Two-sided bounds on the ionization energies of trimethylamine N-oxide

Trimethylamine N-oxide, C₃H₉NO, has the SMILES C[N+](C)(C)[O-], whose order numbers its heavy atoms. The conformer taken has these (x, y, z) in Å and their images under x → −x: C1 (1.23, −0.11, −0.71), N2 (0, 0.39, 0), C4 (0, −0.11, 1.42), O5 (0, 1.75, 0), H on C1 (1.27, −1.21, −0.73), H on C1 (2.08, 0.30, −0.18), H on C1 (1.20, 0.30, −1.72), H on C4 (0.89, 0.30, 1.89), H on C4 (0, −1.21, 1.47). Ĥ is the Coulomb Hamiltonian of 6 electrons (36 more are frozen) in 9 orbitals: 13a′² 14a′² 7a″² of Hartree–Fock (RHF) in cc-pVDZ, and the span of their 6 most occupied MP2 natural virtuals. Its rounded integrals define a finite-basis problem, not the continuum one. Energies are in eV, with totals counted from E(RHF) = −248.063 Eh. The Fock levels are 13a′ −13.85 (40% on O5), 14a′ −9.61, 7a″ −9.61, 15a′ 19.20 (60% on O5), 16a′ 29.91, 8a″ 29.92, 17a′ 39.38, 18a′ 80.44 and 9a″ 80.45. Percentages are uncertified weights of orbitals on atoms and, below, of vectors in excitations i → a of the RHF determinant (only the largest are listed).

ψ is the lowest of 1292 ¹A′ states (in Cs). Bound the vertical ionization energies I₁ ≤ I₂ ≤ …, counted within each symmetry, to ²A″ and ²A′ states of C₃H₉NO⁺ in the same orbitals, with trial spaces of up to n + 1 holes and n particles (1h, 2h1p, …) and sharp floors under higher levels. Bounds are rounded outwards. Widths are taken from the printed bounds; other table entries, intermediate steps and diagnostics use unrounded values.

As exceptions, the intervals for I + ε and comparisons between bounds come from the printed numbers. In the tables, the Ritz value θ₁ is an upper bound, and so is rounded up.

A converged Temple bound fixes ψ's energy at −2.2423. Counted from there, Ritz values θ_j are upper bounds on I_j. Let W be the Gram matrix of their residuals, with W₁₁ = σ₁². Let β_m be level m + 1, rounded down after an untimed diagonalization and proved by a Cholesky factorization, so that I_(m+1) ≥ β_m. If θ_m < β_m, the eigenvalues of the m×m matrix θ_j δ_jk − W_jk/√((β_m − θ_j)(β_m − θ_k)) are lower bounds on I₁ to I_m (Lehmann; Temple for m = 1).

²A″ has 936 states, beginning with 93% 7a″ hole, 94% 14a′ 7a″ → 15a′, 95% 14a′ 7a″ → 15a′ and 98% 13a′ 7a″ → 15a′, and β₁ = 22.75, β₂ = 22.82 and β₃ = 26.44. The bare 7a″ hole has θ = 9.606 + 2.242, and 44% of its variance is from 2h1p terms; its largest part is 18% 14a′ 7a″ → 16a′. At 5h4p, θ₁ = 8.348, θ₂ = 22.754, W₁₁ = 0.1047, W₂₂ = 0.02946 and |W₁₂| = 0.0001190. Temple gives I₁ ≥ 8.348 − 0.1047/(22.75 − 8.348) ≈ 8.34. For m = 2 the diagonal is 8.348 − 0.1047/14.472 = 8.34 and 22.754 − 0.02946/0.066 = 22.31, and the coupling 0.0001190/√(14.472×0.066) = 0.000122, so I₁ ≥ 8.34 and I₂ ≥ 22.30.
space | size | ms | θ₁ | σ₁ | I₁ ≥ (m = 1) | I₁ ≥ (m = 2) | I₁ ≥ (m = 3) | I₂ without β₁
1h | 1 | 0.7 | 11.85 | 14.7 | −8.00 | – | – | –
2h1p | 27 | 1 | 9.48 | 9.69 | 2.39 | – | −32.31 | [−31.62, 24.79]
3h2p | 178 | 2 | 8.48 | 3.68 | 7.52 | – | 7.72 | [15.54, 23.03]
4h3p | 520 | 12 | 8.360 | 1.28 | 8.244 | −30.917 | 8.268 | [22.15, 22.78]
5h4p | 834 | 45 | 8.3476 | 0.324 | 8.3403 | 8.3403 | 8.3417 | [22.7462, 22.7543]
At 3h2p, m = 3 is 1.3 times as tight as Temple. At 4h3p, m = 2 is 340 times looser than Temple.

²A′ has 954 states, beginning with 93% 14a′ hole, 97% 13a′ hole, 48% 7a″² → 15a′ and 47% 14a′² → 15a′, and β₁ = 13.83, β₂ = 22.82 and β₃ = 24.36. The bare 14a′ hole has θ = 9.608 + 2.242, and 44% of its variance is from 2h1p terms; its largest part is 18% 14a′ 7a″ → 8a″. At 3h2p, Temple gives I₁ ≥ 8.478 − 3.681²/(13.83 − 8.478) ≈ 5.94.
space | size | ms | θ₁ | σ₁ | I₁ ≥ (m = 1) | I₁ ≥ (m = 2) | I₁ ≥ (m = 3) | I₂ without β₁
1h | 2 | 1 | 11.85 | 14.7 | −97.42 | −11.36 | – | [−7.88, 16.09]
2h1p | 30 | 1 | 9.48 | 9.69 | −12.09 | −4.68 | – | [2.44, 15.43]
3h2p | 182 | 2 | 8.48 | 3.68 | 5.94 | 7.53 | 2.38 | [13.04, 13.90]
4h3p | 530 | 12 | 8.36 | 1.28 | 8.05 | 8.24 | 8.25 | [13.58, 13.86]
5h4p | 846 | 46 | 8.3481 | 0.324 | 8.3289 | 8.3408 | 8.3415 | [13.8267, 13.8314]
At 5h4p, m = 3 is 2.9 times as tight as Temple. At 3h2p, m = 3 is 2.4 times looser than Temple.

The best bounds, including those from β, compare with Koopmans' theorem (ε is the Fock level, as rounded) as follows, for the distinct tabulated levels enclosed to within 2 eV:
state | largest part | I | width/I | Koopmans' −ε | I + ε
1 ²A″ | 93% 7a″ hole | [8.3417, 8.3476] | 0.071% | 9.61 | [−1.2683, −1.2624]
1 ²A′ | 93% 14a′ hole | [8.3415, 8.3481] | 0.079% | 9.61 | [−1.2685, −1.2619]
2 ²A′ | 97% 13a′ hole | [13.83, 13.8314] | 0.010% | 13.85 | [−0.0200, −0.0186]
2 ²A″ | 94% 14a′ 7a″ → 15a′ | [22.75, 22.7543] | 0.019% | – | –

The order of 1 ²A″ and 1 ²A′ is not decided.